When does a star of 3 + 3 + 2 relativistic bosons with masses 1, 3 and 6 collapse?

In the 3D continuum, H = Σ √(pᵢ² + mᵢ²) − GΣ mᵢmⱼ/rᵢⱼ, with ħ = c = 1. The bosons are 3 of mass 1 (A), 3 of mass 3 (B) and 2 of mass 6 (C). Bound G*, the coupling beyond which H has no lower bound.

Final and intermediate bounds are rounded outwards (lower ones down, upper ones up), with each t rounded up. Gaps come from the printed bounds.

1. Sharing out the pairs. By Kato's inequality, √(p² + m²) ≥ |p| ≥ 2/(πr) about any point. Split each pair's attraction between its two ends, and call a particle's total its load. Then H ≥ 0 if G times every load is at most 2/π. In units of G, the strengths total 3 for AA, 27 for BB, 36 for CC, 27 for AB, 36 for AC and 108 for BC.
Split evenly, each A carries (3 + 0.5·27 + 0.5·36)/3 = 11.5, B carries (27 + 0.5·27 + 0.5·108)/3 = 31.5 and C carries (36 + 0.5·36 + 0.5·108)/2 = 54. So G* ≥ 2/(π·54) ≥ 0.01178.
If A takes all of AB, A takes all of AC and B takes 0.7 of BC, each A carries (3 + 27 + 36)/3 = 22, B carries (27 + 0.7·108)/3 = 34.2 and C carries (36 + 0.3·108)/2 = 34.2. So G* ≥ 2/(π·34.2) ≥ 0.01861.

2. A collapsing state. √(p² + m²) ≤ |p| + m, and e^(−ar) has ⟨|p|⟩ = 8a/(3π). Clouds from e^(−ar) and e^(−br) have ⟨1/r₁₂⟩ = ab(a² + 3ab + b²)/(a + b)³, which is 5a/8 at a = b. Put A in a state so wide that only its rest mass counts, B in e^(−2λr) and C in e^(−3λr). The kinetic energy is at most the rest mass plus 96λ/(3π). The attraction is Gλ times 27·5·2/8 + 36·5·3/8 + 108·2·3·(2² + 3·2·3 + 3²)/5³ ≥ 261.95. If that wins, ⟨H⟩ → −∞ as λ grows, so G* ≤ 96/(3π·261.95) ≤ 0.03889.

Result: 0.01861 ≤ G* ≤ 0.03889. Relative to the upper bound, 0.03889, the gaps are 69.7% (even split) and 52.1% (tuned split).

Below collapse, use √(p² + m²) ≥ t|p| + m√(1 − t²) with t ≥ πG·load/2, so that t|p| cancels each load. From above, ⟨√(p² + m²)⟩ ≤ √(⟨p²⟩ + m²). At G = 0.01, t = 0.346, 0.538, 0.538 puts the lowest energy above 3·√(1 − 0.346²) + 9·√(1 − 0.538²) + 12·√(1 − 0.538²) ≥ 20.516. Step 2's state at λ = 0.38 puts it below 3 + 3·√(0.76² + 3²) + 2·√(1.14² + 6²) − 0.01·0.38·261.95 ≤ 23.504, against the rest mass 24.

Second case. The bosons are 3 of mass 1 (A), 3 of mass 3 (B) and 2 of mass 10 (C).

1. Sharing out the pairs. In units of G, the strengths total 3 for AA, 27 for BB, 100 for CC, 27 for AB, 60 for AC and 180 for BC.
Split evenly, each A carries (3 + 0.5·27 + 0.5·60)/3 = 15.5, B carries (27 + 0.5·27 + 0.5·180)/3 = 43.5 and C carries (100 + 0.5·60 + 0.5·180)/2 = 110. So G* ≥ 2/(π·110) ≥ 0.00578.
If A takes all of AB, A takes all of AC and B takes 0.87 of BC, each A carries (3 + 27 + 60)/3 = 30, B carries (27 + 0.87·180)/3 = 61.2 and C carries (100 + 0.13·180)/2 = 61.7. So G* ≥ 2/(π·61.7) ≥ 0.01031.

2. A collapsing state. Put A in a state so wide that only its rest mass counts, B in e^(−λr) and C in e^(−2λr). The kinetic energy is at most the rest mass plus 56λ/(3π). The attraction is Gλ times 27·5·1/8 + 100·5·2/8 + 180·2·(1² + 3·2 + 2²)/3³ ≥ 288.54. If that wins, ⟨H⟩ → −∞ as λ grows, so G* ≤ 56/(3π·288.54) ≤ 0.02060.

Result: 0.01031 ≤ G* ≤ 0.02060. Relative to the upper bound, 0.02060, the gaps are 71.9% (even split) and 50.0% (tuned split).

At G = 0.007, t = 0.330, 0.673, 0.679 puts the lowest energy above 3·√(1 − 0.330²) + 9·√(1 − 0.673²) + 20·√(1 − 0.679²) ≥ 24.17. Step 2's state at λ = 1.2 puts it below 3 + 3·√(1.2² + 3²) + 2·√(2.4² + 10²) − 0.007·1.2·288.54 ≤ 30.84, against the rest mass 32.

Third case. The bosons are 3 of mass 1 (A), 3 of mass 4 (B) and 2 of mass 6 (C).

1. Sharing out the pairs. In units of G, the strengths total 3 for AA, 48 for BB, 36 for CC, 36 for AB, 36 for AC and 144 for BC.
Split evenly, each A carries (3 + 0.5·36 + 0.5·36)/3 = 13, B carries (48 + 0.5·36 + 0.5·144)/3 = 46 and C carries (36 + 0.5·36 + 0.5·144)/2 = 63. So G* ≥ 2/(π·63) ≥ 0.01010.
If A takes all of AB, A takes all of AC and B takes 0.62 of BC, each A carries (3 + 36 + 36)/3 = 25, B carries (48 + 0.62·144)/3 = 45.76 and C carries (36 + 0.38·144)/2 = 45.36. So G* ≥ 2/(π·45.76) ≥ 0.01391.

2. A collapsing state. Put A in a state so wide that only its rest mass counts, B in e^(−4λr) and C in e^(−5λr). The kinetic energy is at most the rest mass plus 176λ/(3π). The attraction is Gλ times 48·5·4/8 + 36·5·5/8 + 144·4·5·(4² + 3·4·5 + 5²)/9³ ≥ 631.51. If that wins, ⟨H⟩ → −∞ as λ grows, so G* ≤ 176/(3π·631.51) ≤ 0.02958.

Result: 0.01391 ≤ G* ≤ 0.02958. Relative to the upper bound, 0.02958, the gaps are 65.9% (even split) and 53.0% (tuned split).

At G = 0.01, t = 0.393, 0.719, 0.713 puts the lowest energy above 3·√(1 − 0.393²) + 12·√(1 − 0.719²) + 12·√(1 − 0.713²) ≥ 19.51. Step 2's state at λ = 0.32 puts it below 3 + 3·√(1.28² + 4²) + 2·√(1.6² + 6²) − 0.01·0.32·631.51 ≤ 26.00, against the rest mass 27.